Ising model on the centred rectangular lattice, with J₁, J₂, J₃, J₆ and J₇

The infinite centred rectangular lattice consists of the integer points (x, y) with x + y even, with metric R² = x² + 2y². Each site has a spin σ = ±1, and H = Σ J σᵢσⱼ, counting each pair once, with couplings labelled by symmetry class.

class | R² | example | pairs per site
1 | 3 | (0,0) to (1,1) | 2
2 | 4 | (0,0) to (2,0) | 1
3 | 8 | (0,0) to (0,2) | 1
6 | 16 | (0,0) to (4,0) | 1
7 | 19 | (0,0) to (1,3) | 2

Bound the ground-state energy per site, E₀, for (J₁, J₂, J₃, J₆, J₇) = (3, 3, −1, 1, 1), (−3, 2, −1, 2, −2), (−4, 1, 1, 1, 1), (3, 2, 1, 1, 1), (8, 7, −1, −3, −4), (−6, −4, 1, −1, 2), (6, −5, 2, −3, −2) and (12, 10, −8, −5, −10).

With spatial averages C = ⟨σᵢσⱼ⟩, the energy per site is E = 2J₁C₁ + J₂C₂ + J₃C₃ + J₆C₆ + 2J₇C₇. An inequality that holds in every state of a small cluster can be averaged over all the cluster's symmetry images. That makes it a linear constraint on these moments in any configuration, periodic or not. Below, a, b, c, … are the values on a cluster's sites, in order, and brackets give the classes of their pairs. Each step adds a constraint that the last optimum violates, and minimizes E again. The steps were picked from a wider search, with the final certificate known.

For (3, 3, −1, 1, 1), E = 6C₁ + 3C₂ − C₃ + C₆ + 2C₇. Term by term, E ≥ −13 at the moments (C₁, C₂, C₃, C₆, C₇) = (−1, −1, 1, −1, −1).
On the triangle a (0,0), b (2,0), c (1,1) [ac, bc in class 1; ab in 2], ⟨(a+b+c)²⟩ = 3 + 4C₁ + 2C₂ ≥ 1, as the sum is odd, so L₁ = 1 + 2C₁ + C₂ ≥ 0. It was −2 at the last optimum; now linear programming gives E ≥ −7 at (−1, 1, 1, −1, −1).
On the straight row a (−2,0), b (0,0), c (2,0) [ab, bc in 2; ac in 6], (a−b+c)² ≥ 1 gives L₂ = 1 − 2C₂ + C₆ ≥ 0. It was −2, but (−1/2, 0, 1, −1, −1) still reaches −7.
On (0,0), (2,0), (1,3) [ab in 2; ac, bc in 7], (a+b+c)² ≥ 1 gives L₃ = 1 + C₂ + 2C₇ ≥ 0. It was −1; now E ≥ −6 at (−1/2, 0, 1, −1, −1/2).
The certificate is E + 6 = 3L₁ + (1/2)L₂ + L₃ + (1 − C₃) + (1/2)(1 + C₆), in which no term is negative. From above, a search of periodic cells suggests σ = −1 only where x ≡ 0, 1, 3, 6 mod 8 (8-site cell). Per cell 12 of 16, 4 of 8, 0 of 8, 8 of 8 and 12 of 16 pairs are antiparallel, which matches the optimum, so E₀ = −6.
Relative to the ordering energy (a uniformly random configuration’s energy minus this one’s), 6, the gap went 117%, 17%, 17%, 0, and dropping one constraint reopens it to 83% (L₁), 17% (L₂) or 17% (L₃). For general couplings the multipliers are J₁ on L₁, (J₁ − J₂ + J₇)/2 on L₂, J₇ on L₃, −J₃ on (1 − C₃) and (J₂ + 2J₆ − J₁ − J₇)/2 on (1 + C₆). Varying J₆ alone, the proof holds for J₆ ≥ 1/2. Below 1/2 the structure is beaten by σ = −1 only where x ≡ 0 mod 2 (2-site cell), with moments (−1, 1, 1, 1, −1).

For (−3, 2, −1, 2, −2), E = −6C₁ + 2C₂ − C₃ + 2C₆ − 4C₇. With L₁ to L₃, E ≥ −15 at (1, −1, 1, −1, 1).
On the sites of L₁, (a+b−c)² ≥ 1 gives L₄ = 1 − 2C₁ + C₂ ≥ 0. It was −2; now E ≥ −10 at (1/2, 0, 1, −1, 1).
On the sites of L₃, (a+b−c)² ≥ 1 gives L₅ = 1 + C₂ − 2C₇ ≥ 0. It was −1; now E ≥ −8 at (1/2, 0, 1, −1, 1/2).
The certificate is E + 8 = (3/2)L₂ + 3L₄ + 2L₅ + (1 − C₃) + (1/2)(1 + C₆). Take σ = −1 only where x ≡ 0, 1, 2, 3 mod 8 (8-site cell). Per cell 4 of 16, 4 of 8, 0 of 8, 8 of 8 and 4 of 16 pairs are antiparallel, which matches the optimum, so E₀ = −8.
Relative to the ordering energy, 8, the gap went 88%, 25%, 0, and dropping one constraint reopens it to 38% (L₂), 38% (L₄) or 25% (L₅). The simpler choice of σ = +1 everywhere has moments (1, 1, 1, 1, 1), so the certificate's nonzero term is 1 + C₆ = 2, and it lies (1/2)·2 = 1 above the lower bound.

For (−4, 1, 1, 1, 1), E = −8C₁ + C₂ + C₃ + C₆ + 2C₇. With L₁ to L₅, E ≥ −9 at (1, 1, −1, 1, −1).
On (0,0), (1,1), (0,2) [ab, bc in 1; ac in 3], (a−b+c)² ≥ 1 gives L₆ = 1 − 2C₁ + C₃ ≥ 0. It was −2; now E ≥ −7 at (1, 1, 1, 1, −1).
On (0,−2), (0,0), (1,1) [bc in 1; ab in 3; ac in 7], (a−b+c)² ≥ 1 gives L₇ = 1 − C₁ − C₃ + C₇ ≥ 0. It was −2; now E ≥ −6 at (1/2, 0, 0, −1, −1/2).
The certificate is E + 6 = L₂ + (3/4)L₃ + (9/4)L₄ + (3/2)L₆ + (1/2)L₇. Take σ = −1 only where x − y ≡ 0, 2 mod 8 (4-site cell). Per cell 2 of 8, 2 of 4, 2 of 4, 4 of 4 and 6 of 8 pairs are antiparallel, which matches the optimum, so E₀ = −6.
Relative to the ordering energy, 6, the gap went 50%, 17%, 0, and dropping one constraint reopens it to 5.6% (L₃), 17% (L₄), 50% (L₆) or 17% (L₇). Dropping just L₂ costs nothing. For general couplings the multipliers are J₆ on L₂, (J₁ + J₂ + J₃ + 2J₆ + 3J₇)/4 on L₃, (3J₂ + 6J₆ − J₁ − J₃ − 3J₇)/4 on L₄, (J₃ + J₇ − J₁ − J₂ − 2J₆)/2 on L₆ and (J₇ − J₁ − J₂ − J₃ − 2J₆)/2 on L₇. Varying J₇ alone, the proof holds for 0 ≤ J₇ ≤ 4. Below 0 the structure is beaten by σ = +1 everywhere, with moments (1, 1, 1, 1, 1). Above 4 it is beaten by σ = −1 only where y ≡ 0, 1, 2 mod 6 (6-site cell), with moments (1/3, 1, −1/3, 1, −1).

For (3, 2, 1, 1, 1), E = 6C₁ + 2C₂ + C₃ + C₆ + 2C₇. With L₁ to L₇, E ≥ −6 at (−1, 1, −1, 1, −1).
On the sites of L₇, (a+b+c)² ≥ 1 gives L₈ = 1 + C₁ + C₃ + C₇ ≥ 0. It was −2; now E ≥ −5 at (−1/2, 0, 0, −1, −1/2).
On a (1,−1), b (−2,0), c (0,0), d (2,0), e (−1,1), f (1,1), g (0,2), add these lines, whose means follow the arrows:
  ac + ad + be + cf + df + eg + fg → 7C₁
  cd → C₂
  af + cg → 2C₃
  bd → C₆
  ag → C₇
Over 2⁷ states the least sum is −4, so L₉ = 4 + 7C₁ + C₂ + 2C₃ + C₆ + C₇ ≥ 0. It was −1; now E ≥ −9/2 at (−1/2, 0, 1/2, −1, −1/2).
The certificate is E + 9/2 = (5/4)L₁ + (1/4)L₂ + (3/4)L₃ + (1/2)L₉ + (1/4)(1 + C₆). Take σ = −1 only at (0,0), (2,0), (−1,1), (5,1), (2,2), (4,2), (−1,3), (5,3), with periods (0,4), (8,0) (16-site cell). Per cell 24 of 32, 8 of 16, 4 of 16, 16 of 16 and 24 of 32 pairs are antiparallel, which matches the optimum, so E₀ = −9/2.
Relative to the ordering energy, 9/2, the gap went 33%, 11%, 0, and dropping one constraint reopens it to 21% (L₁), 3.7% (L₂), 19% (L₃) or 11% (L₉). As C₂ = −(1/2)L₂ + (1/2)(1 + C₆), any configuration within ε of E₀ has −2ε ≤ C₂ ≤ 2ε.

For (8, 7, −1, −3, −4), E = 16C₁ + 7C₂ − C₃ − 3C₆ − 8C₇. With L₁ to L₉, E ≥ −21 at (−1, 1, 1, 1, 1).
On the sites of L₇, (b+c−a)² ≥ 1 gives L₁₀ = 1 + C₁ − C₃ − C₇ ≥ 0. It was −2; now E ≥ −17 at (−3/4, 1/2, −1/2, 1, 3/4).
On the sites of L₆, (a+b+c)² ≥ 1 gives L₁₁ = 1 + 2C₁ + C₃ ≥ 0. It was −1; now E ≥ −15 at (−1/2, 0, 0, 1, 1/2).
On a (0,0), b (2,0), c (−1,1), d (1,1), e (3,1), f (0,2), g (1,3) [ac, ad, bd, be, cf, df, fg in 1; ab, cd, de in 2; af, dg in 3; ae, bc, ef in a further class 4, with R² = 11; bf, cg, eg in a further class 5, with R² = 12; ce in 6; ag, bg in 7], ⟨(a+b+2c+2d−e+f−g)²⟩ = 13 + 16C₁ + 6C₂ − 2C₃ − 4C₆ − 4C₇ ≥ 1, so L₁₂ = 6 + 8C₁ + 3C₂ − C₃ − 2C₆ − 2C₇ ≥ 0. It was −1; now E ≥ −27/2 at (−1/2, 0, 0, 1/2, 1/2).
On the sites of L₉, add:
  ac + ad + be + ce + cf + df + eg → 7C₁
  cd + ef → 2C₂
  af → C₃
  −bd → −C₆
  −ag → −C₇
Over 2⁷ states the least sum is −4, so L₁₃ = 4 + 7C₁ + 2C₂ + C₃ − C₆ − C₇ ≥ 0. It was −1/2; now E ≥ −13 at (−2/5, −1/5, 1/5, 3/5, 2/5).
On a (−2,0), b (0,0), c (2,0), d (−1,1), e (1,1), f (0,2), g (−1,3), k (1,3), add:
  ad + bd + be + ce + df + ef + fg + fk → 8C₁
  ab + bc + de + gk → 4C₂
  −ac → −C₆
  −(ag + bg + bk + ck) → −4C₇
Over 2⁸ states the least sum is −5, so L₁₄ = 5 + 8C₁ + 4C₂ − C₆ − 4C₇ ≥ 0. It was −6/5; now E ≥ −23/2 at (−1/2, 1/4, 1/4, 1, 1/4).
The certificate is E + 23/2 = (5/4)L₁₀ + (1/4)L₁₃ + (13/8)L₁₄ + (9/8)(1 − C₆). Take σ = −1 only where 4x + y ≡ 0, 1, 2, 3, 4, 9, 10, 11 mod 16 (16-site cell). Per cell 24 of 32, 4 of 16, 8 of 16, 0 of 16 and 8 of 32 pairs are antiparallel, and the moments are (−1/2, 1/2, 0, 1, 1/2), so E₀ = −23/2.
Relative to the ordering energy, 23/2, the gap went 83%, 48%, 30%, 17%, 13%, 0, and dropping one constraint reopens it to 13% (L₁₀), 0.62% (L₁₃) or 13% (L₁₄). The simpler choice of σ = −1 only where x ≡ 0, 1 mod 4 (4-site cell) has moments (0, −1, 1, 1, 0), so the certificate's nonzero term is L₁₃ = 2, and it lies (1/4)·2 = 1/2 above the lower bound.

For (−6, −4, 1, −1, 2), E = −12C₁ − 4C₂ + C₃ − C₆ + 4C₇. With L₁ to L₁₄, E ≥ −40/3 at (1/3, 1, −1/3, 1, −1).
The certificate is E + 40/3 = (13/3)L₆ + (10/3)L₇ + 4(1 − C₂) + (1 − C₆) + (2/3)(1 + C₇). Take σ = −1 only where y ≡ 0, 1, 2 mod 6 (6-site cell). Per cell 4 of 12, 0 of 6, 4 of 6, 0 of 6 and 12 of 12 pairs are antiparallel, which matches the optimum, so E₀ = −40/3.
Relative to the ordering energy, 40/3, dropping one constraint reopens the gap to 65% (L₆) or 50% (L₇). As C₃ = −1/3 + (1/3)L₆ − (2/3)L₇ + (2/3)(1 + C₇), any configuration within ε of E₀ has −1/3 − (1/5)ε ≤ C₃ ≤ −1/3 + ε.

For (6, −5, 2, −3, −2), E = 12C₁ − 5C₂ + 2C₃ − 3C₆ − 4C₇. With L₁ to L₁₄, E ≥ −50/3 at (−1/3, 1, −1/3, 1, 1).
The certificate is E + 50/3 = (8/3)L₁₀ + (14/3)L₁₁ + 5(1 − C₂) + 3(1 − C₆) + (4/3)(1 − C₇). Take σ = +1 only where y ≡ 0 mod 3 (3-site cell). Per cell 4 of 6, 0 of 3, 2 of 3, 0 of 3 and 0 of 6 pairs are antiparallel, which matches the optimum, so E₀ = −50/3.
Relative to the ordering energy, 50/3, dropping one constraint reopens the gap to 8.0% (L₁₀) or 15% (L₁₁). For general couplings the multipliers are (2J₁ − 2J₃)/3 on L₁₀, (2J₁ + J₃)/3 on L₁₁, −J₂ on (1 − C₂), −J₆ on (1 − C₆) and (2J₃ − 2J₁ − 6J₇)/3 on (1 − C₇). Varying J₆ alone, the proof holds for J₆ ≤ 0.

For (12, 10, −8, −5, −10), E = 24C₁ + 10C₂ − 8C₃ − 5C₆ − 20C₇. With L₁ to L₁₄, E ≥ −23 at (−2/5, 3/5, −1/5, 1, 4/5).
The certificate is E + 23 = 2L₅ + 8L₁₀ + 2L₁₄ + 3(1 − C₆). Take σ = −1 only where x ≡ 0, 1 mod 4 (4-site cell). Per cell 4 of 8, 4 of 4, 0 of 4, 0 of 4 and 4 of 8 pairs are antiparallel, and the moments are (0, −1, 1, 1, 0), so E₀ = −23.
Relative to the ordering energy, 23, dropping one constraint reopens the gap to 13% (L₅), 52% (L₁₀) or 8.0% (L₁₄). The simpler choice of σ = +1 only where y ≡ 0 mod 3 (3-site cell) has moments (−1/3, 1, −1/3, 1, 1), so the certificate's nonzero term is L₁₄ = 4/3, and it lies 2·(4/3) = 8/3 above the lower bound.

The searches whose results were kept took 0.8 s.